The first gap of a non-separable three-dimensional optical lattice, without searching the zone

An atom in the infinite continuum has H = −(∂x² + ∂y² + 2∂z²) + V, of period 2π in each coordinate, with

V = −1.5 C₁ − C₂ − C₃ + C₄ − C₅
C₁ = cos x
C₂ = cos y
C₃ = cos z
C₄ = cos x cos z
C₅ = cos x cos y cos z

All quantities are dimensionless, and Eₙ(k) is the nth Bloch level. Bound Δ = min E₂(k) − max E₁(k).

Bounds are rounded outwards (lower ones down, upper ones up). Percentages and bounds on Δ come from the printed numbers.

First compare with separable potentials. For factors in [−1, 1], a product falls short of 1 by at most the sum of their shortfalls, and is at most the mean of their squares. Both bounds are exact at the origin:

−1 + cos x + cos z ≤ C₄ ≤ 1/2 + (1/4) cos 2x + (1/4) cos 2z
−2 + cos x + cos y + cos z ≤ C₅ ≤ 1/2 + (1/6) cos 2x + (1/6) cos 2y + (1/6) cos 2z
V ≥ V₋ = −1.5 − 0.5 cos x − (1/6) cos 2x − cos y − (1/6) cos 2y − (1/6) cos 2z
V ≤ V₊ = 2.5 − 2.5 cos x + 0.25 cos 2x − 2 cos y − 2 cos z + 0.25 cos 2z

Their bands are sums of one-dimensional bands, whose edges are periodic or antiperiodic levels. Leaving out the constants:

axis | V₋: band 1 starts above | V₋: band 2 starts above | V₊: band 1 ends below
x | −0.130 | 0.482 | −1.360
y | −0.413 | 0.634 | −1.064
z | −0.002 | 0.497 | −0.648

So E₁ ≤ 2.5 − 1.36 − 1.064 − 0.648 = −0.572 and, exciting along z, E₂ ≥ −1.5 − 0.13 − 0.413 + 0.497 = −1.546. These bounds overlap, so they don't decide whether there is a gap.

Next put walls at x, y, z = ±π. Every Bloch state is allowed by free (Neumann) walls, and every state within hard (Dirichlet) walls obeys any Bloch condition. So at all k, E₂ is at least the second free level N₂, and E₁ at most the first hard level D₁. The box's states separate by parity. Term by term V ≥ −(1.5×1 + 1×1 + 1×1 + 1×1 + 1×1) = −5.5, and subdividing the cell proves V ≥ v = −3.51.

The factor cosⁿ(x/2) vanishes on the walls, and has ⟨−∂x²⟩ = n²/(8n − 4) and ⟨cos hx⟩ = n!²/[(n − h)!(n + h)!]. The product with n = 2, 2 and 1 has kinetic energy 1/3 + 1/3 + 1/2, and ⟨C₁⟩ = 2/3, ⟨C₂⟩ = 2/3, ⟨C₃⟩ = 1/2, ⟨C₄⟩ = 1/3 and ⟨C₅⟩ = 2/9. So D₁ ≤ −0.888.

N₂ is the least of the second all-even free level and the other parities' lowest ones.

In large bases of sines and cosines, Ritz's method and a Schur complement, with V ≥ −3.51 on the omitted functions, give:

walls | first function | its energy | lowest level | second level
free | 1 | 0 | [−1.233, −1.232] | [0.448, 0.449]
free | sin(z/2) | 1 | [−0.28463, −0.28462] | –
free | sin(y/2) | 0.75 | [−0.174, −0.173] | –
free | sin(x/2) | 1 | [0.009, 0.010] | –
free | sin(y/2) sin(z/2) | 1.75 | [0.418, 0.419] | –
free | sin(x/2) sin(z/2) | 2.25 | [1.166, 1.167] | –
free | sin(x/2) sin(y/2) | 1.75 | [0.905, 0.906] | –
free | sin(x/2) sin(y/2) sin(z/2) | 3.125 | [2.085, 2.086] | –
hard | cos(x/2) cos(y/2) cos(z/2) | −0.625 | [−0.97276, −0.97275] | –

So N₂ ≥ −0.28463, from the sin(z/2) level, D₁ ≤ −0.97275, and Δ ≥ 0.68812. Conversely, E₂ ≤ −0.28462 at k = (0, 0, 1/2) and E₁ ≥ −0.97276 at (1/2, 1/2, 1/2), so Δ ≤ 0.68814. Reflected in the walls, a box's states are Bloch states, and here the walls lose nothing within the precision. Smaller bases, with at least one function for each level, fall short of that upper bound on Δ as follows.

kinetic energy up to | free functions | N₂ ≥ | D₁ ≤ | Δ ≥ | relative shortfall | time
1 | 10 | −2.72 | −0.62 | −2.10 | 405% | 32 ms
2.5 | 26 | −1.18 | −0.62 | −0.56 | 181% | 90 ms
5 | 59 | −0.323 | −0.955 | 0.632 | 8.2% | 36 ms
10 | 138 | −0.28472 | −0.97209 | 0.68737 | 0.11% | 39 ms
20 | 343 | −0.28463 | −0.97275 | 0.68812 | 0.0029% | 54 ms

Moving one pair of walls to 0 and 2π gives N₂ ≥ −1.218 and D₁ ≤ 0.218 for x; N₂ ≥ −1.209 and D₁ ≤ 0.26 for y; N₂ ≥ −1.007 and D₁ ≤ −0.213 for z. Each of these fails to separate the bands.